Exactly solvable pieces for the spin-1 Heisenberg model on a modulated simple cubic lattice, J = (1/2, 1/3, 1, 1)

Spins 1 sit on an infinite simple cubic lattice with a periodic pattern of couplings. Its 3D cell has three sites (A1, A2, B), and B(1,0,0) is B shifted by (1,0,0) cells. Each cell's nine bonds form four symmetry classes:
class 1, J₁ = 1/2: A1–A2 (making dimers)
class 2, J₂ = 1/3: B–B(1,0,0), B–B(0,1,0) (making sheets)
class 3, J₃ = 1: A1–A1(1,0,0), A1–A1(0,1,0), A2–A2(1,0,0), A2–A2(0,1,0) (making sheets)
class 4, J₄ = 1: A1–B(0,0,−1), A2–B (making three-site paths)
H = Σ J Sᵢ·Sⱼ counts each bond once, with ħ = 1. Bound the ground-state energy per site, e.

Decimal bounds are rounded outwards (lower ones down, upper ones up). Gaps and percentages come from the printed numbers.

Let cₖ be the mean of ⟨S·S⟩ over class k. The classes have 1/3, 2/3, 4/3 and 2/3 bonds per site, so e = (1/6)c₁ + (2/9)c₂ + (4/3)c₃ + (2/3)c₄. An operator inequality on a small piece, averaged over its symmetry copies, constrains c₁, c₂, c₃ and c₄ in any state. Minimizing e under such constraints gives a lower bound. A piece's sites are numbered as listed, and a sum of spins shares its letter with its quantum number.

Single bonds allow −2 ≤ c₁, c₂, c₃, c₄ ≤ 1, so e ≥ −43/9, with the optimum c = (−2, −2, −2, −2).

Stars.
(a) On the two-arm star {B, A2, A1(0,0,1)}, K = S₂+S₃ and T = S₁+K give S₁·K = (1/2)T(T+1) − (1/2)K(K+1) − 1, with minimum −3 at (K, T) = (2, 1) (next −2 at (1, 0), then −1 at (1, 1) and (2, 2)). Its two bonds of class 4 give 2c₄ ≥ −3, which the last optimum's −4 violates.
(b) On the four-arm star {B, A2, A1(0,0,1), B(1,0,0), B(−1,0,0)}, K = S₂+S₃+S₄+S₅ and T = S₁+K give S₁·K = (1/2)T(T+1) − (1/2)K(K+1) − 1, with minimum −5 at (K, T) = (4, 3) (next −4 at (3, 2), then −3 at (2, 1)). Its bonds 1–4, 1–5 (class 2) and 1–2, 1–3 (class 4) give 2c₂ + 2c₄ ≥ −5, which the last optimum's −8 violates.
(c) On the five-arm star {A1, A1(1,0,0), A1(−1,0,0), A1(0,1,0), A1(0,−1,0), B(0,0,−1)}, K = S₂+…+S₆ and T = S₁+K give S₁·K = (1/2)T(T+1) − (1/2)K(K+1) − 1, with minimum −6 at (K, T) = (5, 4) (next −5 at (4, 3), then −4 at (3, 2)). Its bonds 1–2, 1–3, 1–4, 1–5 (class 3) and 1–6 (class 4) give 4c₃ + c₄ ≥ −6, which the last optimum's −10 violates.
(d) On the six-arm star {A1, A2, A1(1,0,0), A1(−1,0,0), A1(0,1,0), A1(0,−1,0), B(0,0,−1)}, K = S₂+…+S₇ and T = S₁+K give S₁·K = (1/2)T(T+1) − (1/2)K(K+1) − 1, with minimum −7 at (K, T) = (6, 5) (next −6 at (5, 4), then −5 at (4, 3)). Its bonds 1–2 (class 1), 1–3, 1–4, 1–5, 1–6 (class 3) and 1–7 (class 4) give c₁ + 4c₃ + c₄ ≥ −7, which the last optimum's −12 violates.
By (a), (b), (c) and (d), e = (1/18)(2c₄) + (1/9)(2c₂ + 2c₄) + (1/6)(4c₃ + c₄) + (1/6)(c₁ + 4c₃ + c₄) ≥ −1/6 − 5/9 − 1 − 7/6 = −26/9, now at c = (−1, −1, −9/8, −3/2).

Complete multipartite pieces.
(e) On the square {A1, A2(1,0,0), A2, A1(1,0,0)} (opposite corners first), K = S₁+S₂, L = S₃+S₄ and T = K+L give K·L = (1/2)T(T+1) − (1/2)L(L+1) − (1/2)K(K+1), with minimum −6 at (K, L, T) = (2, 2, 0) (next −5 at (2, 2, 1)). Its bonds 1–3, 2–4 (class 1) and 1–4, 2–3 (class 3) give 2c₁ + 2c₃ ≥ −6, which the last optimum's −17/4 satisfies.
They gain nothing, as c = (−1, −1, −9/8, −3/2) still satisfies all 4 inequalities kept for these pieces. The others aren't listed here.

Trial states give upper bounds.
Put A2 down and A1 and B up, reversing with each step along the first, second or third axis. Then 1 of 1, 2 of 2, 4 of 4 and 2 of 2 bonds are antiparallel, so c = (−1, −1, −1, −1) and e ≤ −43/18 < −2.3888.
On each antiparallel bond, with i up and j down, now apply exp(−2iθ SˣᵢSʸⱼ), and write s = sin θ, u = cos θ. These gates commute, and a partner of spin S shortens a site's mean spin by u^(2S). Summing 2S over a site's partners gives m = 12. With g = uᵐ⁻¹, a gated bond's ⟨S·S⟩ is multiplied by gᵢgⱼ + s(gᵢ + gⱼ):
  c₁ = −u²² − 2su¹¹
  c₂ = −u²² − 2su¹¹
  c₃ = −u²² − 2su¹¹
  c₄ = −u²² − 2su¹¹
At s = 0.09, c ≈ (−1.08655, −1.08655, −1.08655, −1.08655) and e ≤ −2.5956.

Each row keeps the pieces above it, except in the last column. Gaps run from the exact fractions above to the −2.5956 of the gated state, relative to its magnitude.
pieces added | inequalities kept for these pieces (the strongest for each left side) | e ≥ | gap | e ≥ from these and single bonds
single bonds | 8 | −4.7778 | 84% | −4.7778
stars | 19 | −2.8889 | 11% | −2.8889
complete multipartite pieces | 4 | −2.8889 | 11% | −3.6945
The last column also rests on:
  4c₃ ≥ −6, from equal weights on the square {A1, A1(1,1,0), A1(1,0,0), A1(0,1,0)} (opposite corners first)
  c₂ + c₃ + 2c₄ ≥ −6, from equal weights on the square {A1, B(1,0,−1), A1(1,0,0), B(0,0,−1)} (opposite corners first)
  for complete multipartite pieces, e = (2/9)c₄ + (1/12)(2c₁ + 2c₃) + (17/72)(4c₃) + (2/9)(c₂ + c₃ + 2c₄) ≥ −4/9 − 1/2 − 17/12 − 4/3 = −133/36
Of the inequalities kept in all rows together, 16 aren't printed above, as no bound in the table needs them.

So −2.8889 ≤ e ≤ −2.5956. The gated state leaves slack 0.8269 in (a), 0.6538 in (b), 0.5673 in (c) and 0.4807 in (d). Multiplied by 1/18, 1/9, 1/6 and 1/6, that is 16%, 25%, 32% and 27% of the gap of 0.2933. With e ≤ −2.5956, single bonds and the lettered inequalities force c₁ ≤ 0.760; c₂ ≤ 0.320; −1.512 ≤ c₃ ≤ −0.780; −1.500 ≤ c₄ ≤ 0.047.

Varying J₁ alone also uses:
  c₁ + 2c₃ + c₄ ≥ −5, from equal weights on the four-arm star {A1, A2, A1(1,0,0), A1(−1,0,0), B(0,0,−1)}
  4c₂ + 2c₄ ≥ −7, from equal weights on the six-arm star {B, A2, A1(0,0,1), B(1,0,0), B(−1,0,0), B(0,1,0), B(0,−1,0)}
The bound is then a broken line:
J₁ | optimal c | e ≥
0 to 1 | (−1, −1, −9/8, −3/2) | −49/18 − (1/3)J₁
1 to 5/3 | (−3/2, −1, −1, −3/2) | −23/9 − (1/2)J₁
5/3 to 2 | (−2, −5/4, −1, −1) | −41/18 − (2/3)J₁